The spin of four strongly repelling electrons on a six-site cluster with eight bonds

The six sites have one orbital each, and the eight bonds are 1–2–3–4–5, 1–4, 1–5, 1–6 and 3–6. The Hamiltonian is H = −t Σ hᵢⱼ + U Σ nᵢ↑nᵢ↓, where hᵢⱼ = Σσ (c†ᵢσ cⱼσ + h.c.) hops along a bond. Here t = −1, so energies are in units of |t|.

This finite Hubbard model holds four electrons, and E(S) is its lowest energy with total spin S. Which spin does the ground state have at large U, and from which U on can that be proved?

Each U that suffices for the proof is rounded up, as are bounds marked ≤. Ratios come from the printed numbers.

The one-electron levels are −2.45414, −1.19549, 0 (twice), 0.85319 and 2.79644. The fully polarized state fills the lowest four, for an energy of −3.6496 at any U. Let T be the hopping, P project on states with no doubly occupied site, and Q = 1 − P. At U = ∞ only PTP is left.

S | multiplets in P | in Q | lowest of T | lowest of PTP
0 | 30 | 75 | −7.2993 | −3.9811
1 | 45 | 60 | −6.1038 | −3.9342
2 | 15 | 0 | −3.6496 | −3.6496

The singlet wins at U = ∞, and since that state feels no repulsion, its energy E* ≈ −3.9811 is an upper bound at every U. For another spin, let γ be the height of PTP above E*, and κ the depth of T below E*, so that Q(H − E*)Q ≥ U − κ. With B = QTP, the Schur complement shows that this spin lies above E* once U > κ + ‖B(PTP − E*)⁻¹B†‖, and more crudely once U > κ + ‖B‖²/γ. For S = 1 the crude value is about 2.1227 + 13.47/0.0469. Keeping all of QHQ gives the exact U at which the spin passes E*. Each value is rounded up and verified (0.01 s in all), and covers every larger U. S = 2 has no states in Q, and stays above E*.

S | κ | γ | ‖B‖² | U that suffices: crude | with the resolvent | with all of QHQ
1 | 2.1227 | 0.0469 | 13.47 | 290 | 119 | 114

So the ground state is a singlet for every U ≥ 114. The crude test asks for 2.5 times that, and the resolvent for 1.04 times. The singlet's own energy is lower at finite U, and an upper bound found at one U holds for all smaller U. Using it in place of E* extends the proof a step at a time.

from U | E(0) ≤ | first other spin to reach it | proved down to U
114 | −4.0335 | 1 | 53.6
53.6 | −4.0911 | 1 | 33.7
33.7 | −4.1533 | 1 | 24
24 | −4.2186 | 1 | 18.3
18.3 | −4.2864 | 1 | 14.6
14.6 | −4.3554 | 1 | 12
12 | −4.4255 | 1 | 10.1
10.1 | −4.4953 | 1 | 8.66

Together these prove S = 0 for all U ≥ 8.66, where we stop. Uncertified values of E(S) − E*, for the spins that depend on U, are:

U | S = 0 | S = 1
5 | −1.102 | −0.818
10 | −0.519 | −0.448
20 | −0.281 | −0.213
50 | −0.118 | −0.059
100 | −0.060 | −0.006
200 | −0.030 | 0.020
500 | −0.012 | 0.036

Other electron numbers N < 6 go the same way.

N | E* | other S | κ | γ | ‖B‖² | U with the resolvent | with all of QHQ
2 | −3.7995 (S = 0) | 1 | −0.1499 | 0.1499 | 0.00 | 0 | 0
3 | −4.5639 (S = 1/2) | 3/2 | −0.9143 | 0.9143 | 0.00 | 0 | 0
5 | −2.7964 (S = 5/2) | 1/2 | 4.5029 | 0.2230 | 17.88 | 42.2 | 36.9
5 | the same | 3/2 | 3.3074 | 0.0999 | 13.26 | 41.7 | 37.4